Free energy of the spin-½ XY ferromagnet in a field on the prismatic pentagonal lattice with two types of bond at T = 3

The infinite prismatic pentagonal lattice has sites A, B and C in each cell (x,y). With a bare letter meaning cell 0, the bonds of type 1 are the translates of A–B, A–B(−1,0) and C–C(1,0); those of type 2 are the translates of A–C(0,−1) and B–C. Each site has Pauli matrices X, Y, Z, and H is the sum of −XᵢXⱼ − YᵢYⱼ over bonds of type 1, −(1/2) XᵢXⱼ − (1/2) YᵢYⱼ over bonds of type 2 and −Zᵢ over sites. Bound f = −T ln tr e^(−H/T) per site.

Bounds are rounded outwards (lower ones down, upper ones up). Gaps and their scale Δ come from the printed numbers, and Δ is rounded up.

Cover the lattice with copies of a tile of N sites. The product of their Gibbs states gives Nf ≤ −T ln tr e^(−H_tile/T) + ⟨cut bonds⟩ (Gibbs–Bogoliubov). For a lower bound, put bonds related by H's symmetries in one class, and divide each coupling in the tile by the share of its class that the tiles keep. H is then the mean of that tiling's symmetric images, and as f is concave in H, Nf is at least the scaled tile's free energy.

The tile 1 = A, 2 = B, 3 = C has these levels, with Sᶻ = ΣZᵢ/2.
Sᶻ = ±1/2: on ↑↑↓, ↑↓↑, ↓↑↑, [0, −1, 0; −1, 0, −2; 0, −2, 0] gives −√5, 0, √5
Sᶻ = ±3/2: 0
These are without the field, which adds −2 Sᶻ.
The trace is e^(1.08) + e^(1) + e^(0.41) + e^(1/3) + e^(−1/3) + … ≈ 10.651, and the cut bonds average zero, so f ≤ −2.3656. It lacks a class of bond, and so gives no lower bound.

These are the bounds from the tiles found to keep the most squared coupling, with times that leave out that search.
N | bonds kept | f ≥ | f ≤ | time
3 | 2 of 5 | – | −2.3656 | <0.01 s
6 | 6 of 10 | −2.7758 | −2.4614 | 0.01 s
9 | 10 of 15 | −2.7056 | −2.4925 | 0.05 s
12 | 14 of 20 | −2.6806 | −2.5081 | 2 s

Now order the sites by y, then x, then letter. Give each a shield, a few earlier sites, and let h be its bonds to earlier sites plus its field. By strong subadditivity, f is at least the mean over sites of ⟨h⟩ − T[S(site and shield) − S(shield)]. Each term alone is at least −T ln λmax(R), where R is e^(−h/T) traced over the site.
A has the earlier neighbours B(−1,0), C(0,−1), and R has eigenvalues 2.171, 2.376, 2.440, 2.6461. Its shield then grows by C(−1,0), C(1,−1), C(2,−1).
B has the earlier neighbour A, and R has eigenvalues 2.321, 2.3725. Its shield then grows by C(−1,0), C(1,−1), C(2,−1), C(3,−1).
C has the earlier neighbours B, C(−1,0), and R has eigenvalues 2.171, 2.376, 2.440, 2.6461. Its shield then grows by C(2,−1), C(1,−1), C(3,−1).
So −ln(2.6461 × 2.3725 × 2.6461) gives f ≥ −2.82. The Markov entropy decomposition instead minimizes that mean over density matrices that agree wherever their images under H's symmetries overlap, with shields grown to k sites. Its gap to the best tiling's f ≤ −2.5081 is given relative to Δ = 0.513, the most that the best lower bound lets f lie below −T ln 2.
k | unknown averages | f ≥ | gap/Δ | time
1 | 20 | −2.6650 | 31% | 0.2 s
2 | 24 | −2.6250 | 23% | 0.2 s
3 | 81 | −2.5931 | 17% | 0.3 s
4 | 297 | −2.5916 | 16% | 0.8 s
5 | 1268 | −2.5915 | 16% | 6 s

These are some uncertified averages in the density matrices that attain those bounds.
average | k = 1 | k = 2 | k = 5
⟨XX⟩ on A, B | 0.314 | 0.303 | 0.298
⟨XX⟩ on C, C(1,0) | 0.324 | 0.317 | 0.297
⟨XX⟩ on A, C(0,−1) | 0.288 | 0.230 | 0.151
⟨Z⟩ on A | 0.253 | 0.256 | 0.260
⟨Z⟩ on C | 0.241 | 0.250 | 0.255
⟨XX⟩ on B(−1,0), C(0,−1) | 0.531 | 0.449 | 0.059
⟨XX⟩ on B, C(−1,0) | 0.524 | 0.198 | 0.059

With translations as the only lattice symmetry, k = 3 gives −2.5971. For comparison, the high-temperature series −T ln 2 − (5/3)T⁻¹ + (143/72)T⁻³ is no bound. It is set beside the bounds on f here.
T | k = 3 ≥ | tiles ≤ | series
12 | −8.456 | −8.434 | −8.456
6 | −4.431 | −4.388 | −4.427
3 | −2.594 | −2.508 | −2.561
3/2 | −1.932 | −1.748 | −1.562
3/4 | −1.844 | −1.508 | 1.966